Free energy of a spin-1 Heisenberg cluster of six sites

Quantum spins a, b, c, d, e, f of size 1 have H = ΣJ S·S′ = a·b + a·c + a·d + a·e − (b·d + b·f + c·d + c·f). With ħ and Boltzmann's constant 1, bound F = −T ln Z at T = 3.

Bounds are rounded outwards (lower ones down, upper ones up), and the gaps between them come from the printed numbers.

There are 3⁶ = 729 states. With X = S(S + 1) = 2, the means mₙ of Hⁿ over them are m₁ = 0, m₂ = ΣJ²XX′/3 = (4×2² + 4×2²)/3 = 32/3 and, with two triangles, abd and acd, m₃ = (2/3)ΣΠ(JX) − ΣJ³XX′/6 = (2/3)(−2×8) − 0/6 = −32/3. Exact integer traces give the next ones as 3040/9, −23360/27, 438320/27, −1799504/27.

Adding angular momenta, a·(b + c + d + e) ≥ −5, −d·(b + c) ≥ −2 and −f·(b + c) ≥ −2, so H ≥ −9. Likewise a·(b + c + d + e) ≤ 4, −d·(b + c) ≤ 3 and −f·(b + c) ≤ 3, so H ≤ 10.

Z/729 is the mean over the spectrum of φ(x) = exp(−(1/3)x), whose derivatives alternate in sign. A Gauss, Radau or Lobatto rule replaces the spectrum by a few weighted nodes with the same first K moments. It fixes none, one or both of those two ends as nodes, and the others are the roots of an orthogonal polynomial. By Hermite's remainder it overestimates Z if it has a node at −9, and otherwise underestimates it.
K = 2: Radau gives (32/275) φ(−9) + (243/275) φ(32/27) ≈ 2.337 + 0.595, so F ≥ −23.003.
   Radau gives (75/83) φ(−16/15) + (8/83) φ(10) ≈ 1.2894 + 0.0034, so F ≤ −20.545.
K = 3: Lobatto gives 0.07584 φ(−9) + 0.8796 φ(32/119) + 0.04460 φ(10) ≈ 1.523 + 0.804 + 0.002, so F ≥ −22.312.
   Gauss, from the roots of 3x² + 3x − 32, gives 0.4243 φ((−3 − √393)/6) + 0.5757 φ((−3 + √393)/6) ≈ 1.508 + 0.226, so F ≤ −21.426.
K = 4: Radau, from the roots of 138x² − 267x − 992, gives 0.038129 φ(−9) + 0.58397 φ(−1.8829) + 0.37790 φ(3.8177) ≈ 0.7658 + 1.0939 + 0.1059, so F ≥ −21.803.
   Radau, from the roots of 447x² + 1347x − 3808, gives 0.29275 φ(−4.7914) + 0.6896 φ(1.778) + 0.01766 φ(10) ≈ 1.446 + 0.381 + 0.001, so F ≤ −21.584.
K = 5: Lobatto, from the roots of 60828x² − 7883x − 466784, gives 0.029658 φ(−9) + 0.4595 φ(−2.706) + 0.50226 φ(2.836) + 0.0086070 φ(10) ≈ 0.596 + 1.132 + 0.195 + 0.0003, so F ≥ −21.738.
   Gauss, from the roots of 540x³ + 1047x² − 16053x − 5408, gives 0.13557 φ(−6.363) + 0.63858 φ(−0.3310) + 0.22585 φ(4.755) ≈ 1.131 + 0.713 + 0.046, so F ≤ −21.684.
K = 6: Radau, from the roots of x³ − 2.2875x² − 21.551x + 20.366, gives 0.021002 φ(−9) + 0.25966 φ(−4.128) + 0.58577 φ(0.8934) + 0.13357 φ(5.522) ≈ 0.4218 + 1.0280 + 0.4349 + 0.0212, so F ≥ −21.710.
   Radau, from the roots of x³ + 4.3663x² − 22.413x − 30.694, gives 0.095974 φ(−6.9545) + 0.55940 φ(−1.1733) + 0.34021 φ(3.7615) + 0.0044112 φ(10) ≈ 0.975 + 0.827 + 0.097 + 0.0002, so F ≤ −21.699.

Twenty traces took 0.3 s. Gaps are relative to −T ln 729 − F, which is 1.93 at the last row's midpoint.
K | F ≥ | F ≤ | gap
6 | −21.710 | −21.699 | 0.57%
7 | −21.7073 | −21.7053 | 0.10%
8 | −21.70630 | −21.70599 | 0.016%
9 | −21.706221 | −21.706181 | 0.0021%
10 | −21.7061987 | −21.7061934 | 0.00027%
11 | −21.70619722 | −21.70619662 | 3.1×10⁻⁵%
For the lower bound at K = 6, the bond-by-bond floor −12 gives −21.719, and the floor −8.93 from a certified diagonalization gives −21.710.

The susceptibility has χT = tr M²e^(−H/T)/Z, with M = ΣSᶻ. The same rules bound that trace, on the spectrum weighted by M², and it is divided by the opposite bound on Z. The mean of M² over all states is ΣX/3 = 4, that of M²H is (2/9)ΣJXX′ = 0, and higher powers of H give 1184/27, −640/9, 120704/81, −1362400/243. With K = 12:
T | F ≥ | F ≤ | χT ≥ | χT ≤
12 | −79.557 | −79.556 | 4.006 | 4.007
6 | −40.486 | −40.485 | 4.039 | 4.040
3 | −21.707 | −21.706 | 4.226 | 4.227
3/2 | −13.642 | −13.641 | 4.943 | 4.944
3/4 | −10.802 | −10.794 | 5.88 | 5.98